An exciton in a square quantum well in a magnetic field

An electron and a hole with m_h/m_e = 4 lie between hard walls at z = 0 and 1. With p their relative momentum in the plane and r their distance, H = ½(p + A)² − 0.4∂²/∂z_e² − 0.1∂²/∂z_h² − 1/r, and A = (−y, x), in effective atomic units. In the continuum, enclose E, the lowest level with L_z = 0 that is even about the midplane, measured from ½π² + 1.

Bounds are rounded outwards (lower ones down, upper ones up), with the costs Δ rounded down, and θ and the lowest K up. Percentages come from the printed bounds, and the one after “at most” is rounded up.

With ρ the distance in the plane, 1/r ≤ 1/ρ, and dropping the diamagnetic term gives the two-dimensional level n = 1/2, E ≥ −2 − 1, the last term being B(L_z − 1)/2.

Subband n is sin(nπz). The next six pairs of electron and hole subbands of even parity, (1, 3), (2, 2), (1, 5), (2, 4), (3, 1) and (3, 3), cost 8/5, 3, 24/5, 27/5, 32/5 and 8 times ½π² more than the lowest, or at least Δ = 7.89, 14.8, 23.6, 26.6, 31.5 and 39.4. Hydrogen's ground state and the diamagnetic inequality give ⟨1/r⟩ ≤ √(2⟨K⟩) for the whole kinetic energy K. The ratio of that bound to K's excess over the threshold falls as K grows. So in the higher subbands it is greatest at their lowest K, about 13.9, where it's √27.8/7.89 ≤ θ = 0.67. So 0.33Δ is left after the attraction. Let V(ρ) be the elements of 1/r from the lowest subband, with V₁ the diagonal one. Keeping that subband alone, the planar well of depth V₁ bounds E from above. Completing a square with each higher subband's remaining cost gives the deeper well W = V₁ + ΣV²/(0.33Δ), which bounds it from below. The table shows three of the V. Its W sums five, unrounded, and charges the rest of the variance to the sixth Δ.
ρ | 1/ρ | V₁ | V to (1, 3) | V to (2, 2) | V to (1, 5) | variance of 1/r | W | 0.74/ρ + 0.29 + 0.5ρ²
0.04 | 25.0 | 8.02 | −1.7 | 3.2 | −0.034 | 41 | 13.4 | 18.8
0.06 | 16.7 | 6.84 | −1.3 | 2.5 | −0.034 | 20 | 9.70 | 12.6
0.09 | 11.1 | 5.70 | −0.95 | 1.8 | −0.032 | 8.5 | 7.06 | 8.52
0.1 | 10.0 | 5.41 | −0.87 | 1.6 | −0.032 | 6.7 | 6.51 | 7.70
0.2 | 5.00 | 3.63 | −0.40 | 0.73 | −0.025 | 1.1 | 3.83 | 4.01
0.3 | 3.33 | 2.73 | −0.22 | 0.39 | −0.018 | 0.28 | 2.79 | 2.80
0.5 | 2.00 | 1.82 | −0.082 | 0.14 | −0.0097 | 0.036 | 1.82 | 1.90
0.7 | 1.43 | 1.35 | −0.038 | 0.067 | −0.0053 | 0.0075 | 1.35 | 1.59
1 | 1.00 | 0.971 | −0.015 | 0.027 | −0.0024 | 0.0012 | 0.971 | 1.53
2 | 0.500 | 0.496 | −0.0022 | 0.0038 | −4.0e-4 | 2.5e-5 | 0.496 | 2.66
The last column is proved to exceed W, so E ≥ −1 − 0.29 − 0.74²/(2·0.5²) ≥ −2.39. The mean squared separation along z is 1·(1/6 − 1/π²) ≈ 0.0653, so far out V₁ ≈ 1/ρ − 0.0327/ρ³.

Fine staircases put V₁'s level between −1.733 and −1.724, so E ≤ −1.724. All the V² add up to the variance of 1/r in the lowest subband, so W's sum can stop after a few terms, with the remainder charged to the next Δ:
terms | next Δ | lower | gap/binding | seconds
0 | 7.89 | −2.471 | 43% | 0.5
1 | 14.8 | −2.071 | 20% | 0.5
2 | 23.6 | −1.977 | 15% | 0.5
3 | 26.6 | −1.960 | 14% | 0.5
5 | 39.4 | −1.923 | 12% | 0.5
So one subband misses at most 12% of the binding energy, which is taken at the upper bound. The staircases' own error is 4.5% of the last gap.

The one-subband state has ⟨ρ⟩ ≈ 0.625 and ⟨V₁⟩ ≈ 2.01, and ⟨V²⟩/Δ is 0.092/7.89 ≈ 0.012 for (1, 3), 0.32/14.8 ≈ 0.022 for (2, 2), 1.9e-4/23.6 ≈ 8.1e-6 for (1, 5), 0.034/26.6 ≈ 0.0013 for (2, 4) and 0.092/31.5 ≈ 0.0029 for (3, 1) (uncertified).

Scaling the width, with each E measured from its own subband:
width | θ | lower | upper | gap/binding
0.3 | 0.2 | −2.2703 | −2.2552 | 0.67%
0.6 | 0.4 | −2.0190 | −1.9687 | 2.6%
0.8 | 0.53 | −1.9309 | −1.8340 | 5.3%
1 | 0.67 | −1.923 | −1.724 | 12%
1.2 | over 0.75 | not tried | – | –